A rational local energy for a quartic potential in three dimensions

(a) A particle in three dimensions has H = −∇² + V with V = r⁴/2 (ħ²/2m = 1). E₀ is its lowest energy with angular momentum ℓ = 2. Bound E₀ by Barta's inequality, with a polynomial factor in the positive function, and by a trial state.
(b) As in (a), with ℓ = 3.

Bounds are rounded outwards (lower ones down, upper ones up). Gaps and percentages come from the rounded numbers as printed.

(a) Writing ψ = r²Yf(r), with Y a spherical harmonic, makes f a radial function in 7 dimensions, with ∇²f = f″ + 6f′/r and weight r⁶.

If f > 0 and U = Hf/f, the energy of any gf is ∫f²(g′² + Ug²) with the same weight, so E₀ ≥ inf U.

Take f = φ = e^(−3r²/4). Then
  f′/φ = −3r/2
  ∇²f/φ = 9r²/4 − 21/2
  U = r⁴/2 − 9r²/4 + 21/2
  U − 255/32 = r⁴/2 − 9r²/4 + 81/32 = (1/2)(r² − 9/4)² ≥ 0
so E₀ ≥ 255/32 > 7.9687.

Take f = (1 + 2r²/5)φ with φ = e^(−r²). Then
  f′/φ = −4r³/5 − 6r/5
  ∇²f/φ = 8r⁴/5 − 24r²/5 − 42/5
  U = (r⁶/5 − 11r⁴/10 + 24r²/5 + 42/5)/(1 + 2r²/5)
  (2r² + 5)(U − 83/10) = r⁶ − 11r⁴/2 + 37r²/5 + 1/2 = r²(r² − 14/5)² + (1/10)(r² − 11/5)² + 2/125 ≥ 0
so E₀ ≥ 83/10 = 8.3.

Take f = (1 + 21r²/40 + 13r⁴/80)φ with φ = e^(−6r²/5). Then
  f′/φ = −39r⁵/100 − 61r³/100 − 27r/20
  ∇²f/φ = 117r⁶/125 − 1413r⁴/500 − 9r²/4 − 189/20
  U = (13r⁸/160 − 1347r⁶/2000 + 1663r⁴/500 + 9r²/4 + 189/20)/(1 + 21r²/40 + 13r⁴/80)
  (13r⁴ + 42r² + 80)(U − 171/20) = 13r⁸/2 − 1347r⁶/25 + 15493r⁴/100 − 1791r²/10 + 72 = (13/2)(r⁴ − 1347r²/325 + 33/10)² + (216/625)(r² − 15/8)² + 37r⁴/1300 ≥ 0
so E₀ ≥ 171/20 = 8.55.

Upper bound. The mean energy of any trial state is at least E₀. The state f = e^(−ar²/2) has ⟨rⁿ⁺²⟩/⟨rⁿ⟩ = (n + 7)/(2a), and kinetic energy 7a/2. So ⟨H⟩ = 7a/2 + 63/(8a²), which has a minimum near a = 1.65, and a = 5/3 gives E₀ ≤ 35/6 + 567/200 = 5201/600 < 8.6684.

A more flexible state does better. Take f = (1 + 3r²/5)φ with φ = e^(−21r²/20), so that f′/φ = −63r³/50 − 9r/10. Averaging over the normalized φ², ⟨rⁿ⁺²⟩/⟨rⁿ⟩ = 5(n + 7)/21, so ⟨r²⟩ = 5/3, ⟨r⁴⟩ = 25/7, ⟨r⁶⟩ = 1375/147 and ⟨r⁸⟩ = 89375/3087. Then
  norm = ⟨9r⁴/25 + 6r²/5 + 1⟩ = 9/7 + 2 + 1 = 30/7
  kinetic = ⟨3969r⁶/2500 + 567r⁴/250 + 81r²/100⟩ = 297/20 + 81/10 + 27/20 = 243/10
  potential = ⟨9r⁸/50 + 3r⁶/5 + r⁴/2⟩ = 3575/686 + 275/49 + 25/14 = 4325/343
and E₀ ≤ (243/10 + 4325/343)/(30/7) < 8.6122.

So 8.5500 ≤ E₀ ≤ 8.6122, a gap of 0.72% of the height above the bottom of the well. Numerically (uncertified) E₀ ≈ 8.60565. On the same scale the lower bounds 7.9687, 8.3000 and 8.5500 miss it by 7.4%, 3.6% and 0.65%, and the upper bounds 8.6684 and 8.6122 by 0.73% and 0.076%.

(b) Writing ψ = r³Yf(r), with Y a spherical harmonic, makes f a radial function in 9 dimensions, with ∇²f = f″ + 8f′/r and weight r⁸.

Take f = φ = e^(−5r²/6). Then
  f′/φ = −5r/3
  ∇²f/φ = 25r²/9 − 15
  U = r⁴/2 − 25r²/9 + 15
  U − 89/8 = r⁴/2 − 25r²/9 + 31/8 = (1/2)(r² − 25/9)² + 11/648 ≥ 0
so E₀ ≥ 89/8 = 11.125.

Take f = (1 + r²/3)φ with φ = e^(−r²). Then
  f′/φ = −2r³/3 − 4r/3
  ∇²f/φ = 4r⁴/3 − 14r²/3 − 12
  U = (r⁶/6 − 5r⁴/6 + 14r²/3 + 12)/(1 + r²/3)
  (r² + 3)(U − 459/40) = r⁶/2 − 5r⁴/2 + 101r²/40 + 63/40 = (r² − 27/10)²(r²/2 + 7/45) + (2/45)(r² − 63/20)² ≥ 0
so E₀ ≥ 459/40 = 11.475.

Take f = (1 + 23r²/50 + 9r⁴/50)φ with φ = e^(−5r²/4). Then
  f′/φ = −9r⁵/20 − 43r³/100 − 79r/50
  ∇²f/φ = 9r⁶/8 − 191r⁴/40 − 39r²/50 − 711/50
  U = (9r⁸/100 − 179r⁶/200 + 211r⁴/40 + 39r²/50 + 711/50)/(1 + 23r²/50 + 9r⁴/50)
  (9r⁴ + 23r² + 50)(U − 353/30) = 9r⁸/2 − 179r⁶/4 + 3157r⁴/20 − 6949r²/30 + 368/3 = (r² − 7/2)²[(9/2)(r² − 53/36)² + 319/1440] + 121r²/240 + 227/480 ≥ 0
so E₀ ≥ 353/30 > 11.7666.

Upper bound. Take f = φ = r^(2/3) e^(−r²), so that f′/φ = 2/(3r) − 2r. Averaging over the normalized φ², ⟨rⁿ⁺²⟩/⟨rⁿ⟩ = (3n + 31)/12, so ⟨1/r²⟩ = 12/25, ⟨r²⟩ = 31/12 and ⟨r⁴⟩ = 1147/144. Then
  kinetic = ⟨4r² − 8/3 + 4/(9r²)⟩ = 31/3 − 8/3 + 16/75 = 197/25
  potential = ⟨r⁴/2⟩ = 1147/288
and E₀ ≤ 197/25 + 1147/288 = 85411/7200 < 11.8627.

A more flexible state does better. Take f = (1 + 3r²/4)φ with φ = e^(−9r²/8), so that f′/φ = −27r³/16 − 3r/4. Averaging over the normalized φ², ⟨rⁿ⁺²⟩/⟨rⁿ⟩ = 2(n + 9)/9, so ⟨r²⟩ = 2, ⟨r⁴⟩ = 44/9, ⟨r⁶⟩ = 1144/81 and ⟨r⁸⟩ = 11440/243. Then
  norm = ⟨9r⁴/16 + 3r²/2 + 1⟩ = 11/4 + 3 + 1 = 27/4
  kinetic = ⟨729r⁶/256 + 81r⁴/32 + 9r²/16⟩ = 1287/32 + 99/8 + 9/8 = 1719/32
  potential = ⟨9r⁸/32 + 3r⁶/4 + r⁴/2⟩ = 715/54 + 286/27 + 22/9 = 473/18
and E₀ ≤ (1719/32 + 473/18)/(27/4) = 23039/1944 < 11.8514.

So 11.7666 ≤ E₀ ≤ 11.8514, a gap of 0.72% of the height above the bottom of the well. Numerically (uncertified) E₀ ≈ 11.84472. On the same scale the lower bounds 11.1250, 11.4750 and 11.7666 miss it by 6.1%, 3.1% and 0.66%, and the upper bounds 11.8627 and 11.8514 by 0.15% and 0.056%.